Intermediate Hamiltonians for the cosh potential in two dimensions

In the continuum in two dimensions, H = −∇² + V(r) (ħ = 1, mass ½), with V(r) = 50 cosh(r). Bound the lowest level E with |m| = 1 and with |m| = 2, by splitting off a solvable harmonic Hamiltonian H₀ and projecting the rest on N functions. Errors, in brackets, are relative to the kinetic energy.

Bounds are rounded outwards (lower ones down, upper ones up). Errors come from the printed numbers.

Write H = H₀ + W with W > 0. By Cauchy–Schwarz, W ≥ Σ|i⟩(B⁻¹)ᵢⱼ⟨j| for any N functions, where Bᵢⱼ = ⟨i|1/W|j⟩. Bazley takes H₀'s lowest eigenstates, so the levels are bounded below by those of an N×N matrix, but capped at the first level of H₀ that is left out. Ritz's upper bound uses ⟨i|W|j⟩ in place of B⁻¹. Integrals and eigenvalues are enclosed in interval arithmetic, and errors are measured from the middle of a validated node count's interval. The tables give that matrix's lowest eigenvalue, the cap, and the resulting bounds.

For |m| = 1, 70.4871840 < E < 70.4871841, with a kinetic energy near 10.5, and the next level is between 91.90900 and 91.90901, with a kinetic energy near 21.9. The base potential 48 + 16r² leaves W = −48 − 16r² + 50 cosh(r). H₀'s levels begin 64, 80 and 96, and its first two reduced radial functions are r^(3/2) e^(−2r²) and (1 − 2r²)r^(3/2) e^(−2r²). In the first, ⟨1/W⟩ ≈ 0.1797453, whose inverse 5.56343 replaces ⟨W⟩ ≈ 7.30788. For N = 2, with normalized functions, B ≈ [[0.1797453, 0.07646871], [0.07646871, 0.1373052]] and B⁻¹ ≈ [[7.29086, −4.06046], [−4.06046, 9.54442]].
N | matrix's lowest | cap | lower | Ritz | lower, next level
1 | 69.563 | 80 | 69.56 (8.8%) | 71.31 (7.8%) | 80.0 (54%)
2 | 70.4284 | 96 | 70.428 (0.56%) | 70.516 (0.27%) | 90.4 (6.9%)
3 | 70.486692 | 112 | 70.48669 (0.0047%) | 70.48746 (0.0026%) | 91.52 (1.8%)
4 | 70.48717442 | 128 | 70.4871744 (0.000092%) | 70.4871858 (0.000017%) | 91.894 (0.069%)

Lowering the base to 24 + 16r² makes W more nearly constant, but lowers the caps. In its lowest state, ⟨1/W⟩ ≈ 0.0324576, whose inverse 30.8094 replaces ⟨W⟩ ≈ 31.3079. For N = 2, with normalized functions, B ≈ [[0.03245760, 0.003768134], [0.003768134, 0.02778723]] and B⁻¹ ≈ [[31.30222, −4.244790], [−4.244790, 36.56338]].
N | matrix's lowest | cap | lower | Ritz | lower, next level
1 | 70.809 | 56 | 56.0 (138%) | 71.31 (7.8%) | 56.0 (164%)
2 | 70.48608 | 72 | 70.4860 (0.011%) | 70.516 (0.27%) | 72.0 (91%)
3 | 70.4870959 | 88 | 70.487095 (0.00085%) | 70.48746 (0.0026%) | 88.0 (18%)
4 | 70.48718244 | 104 | 70.4871824 (0.000016%) | 70.4871858 (0.000017%) | 91.9070 (0.0092%)
The cap sets the lower bound on E at N = 1.
The lowered base gives the better lower bound on E at N = 2, 3 and 4.

For |m| = 2, 80.9657935 < E < 80.9657937, with a kinetic energy near 16.0, and the next level is between 102.83729 and 102.83730, with a kinetic energy near 27.8. With the base 48 + 16r², H₀'s levels begin 72, 88 and 104, and its first two reduced radial functions are r^(5/2) e^(−2r²) and (1 − 4r²/3)r^(5/2) e^(−2r²). In the first, ⟨1/W⟩ ≈ 0.1256738, whose inverse 7.95711 replaces ⟨W⟩ ≈ 10.3794. For N = 2, with normalized functions, B ≈ [[0.1256738, 0.05572104], [0.05572104, 0.1068625]] and B⁻¹ ≈ [[10.3499, −5.39672], [−5.39672, 12.1718]].
N | matrix's lowest | cap | lower | Ritz | lower, next level
1 | 79.96 | 88 | 79.9 (6.7%) | 82.4 (9.0%) | 88.0 (53%)
2 | 80.843 | 104 | 80.84 (0.79%) | 81.039 (0.46%) | 101.6 (4.5%)
3 | 80.96355 | 120 | 80.9635 (0.014%) | 80.9672 (0.0088%) | 102.22 (2.2%)
4 | 80.96578446 | 136 | 80.9657844 (0.000058%) | 80.9657956 (0.000013%) | 102.798 (0.14%)

Lowering the base to 24 + 16r² makes W more nearly constant, but lowers the caps. In its lowest state, ⟨1/W⟩ ≈ 0.0297931, whose inverse 33.5648 replaces ⟨W⟩ ≈ 34.3794. For N = 2, with normalized functions, B ≈ [[0.02979313, 0.004234775], [0.004234775, 0.02574121]] and B⁻¹ ≈ [[34.36845, −5.654072], [−5.654072, 39.77838]].
N | matrix's lowest | cap | lower | Ritz | lower, next level
1 | 81.565 | 64 | 64.0 (106%) | 82.4 (9.0%) | 64.0 (140%)
2 | 80.96702 | 80 | 80.00 (6.0%) | 81.039 (0.46%) | 80.0 (82%)
3 | 80.965430 | 96 | 80.96543 (0.0023%) | 80.9672 (0.0088%) | 96.0 (25%)
4 | 80.96579195 | 112 | 80.9657919 (0.000011%) | 80.9657956 (0.000013%) | 102.8329 (0.016%)
The cap sets the lower bound on E at N = 1 and 2.
The lowered base gives the better lower bound on E at N = 3 and 4.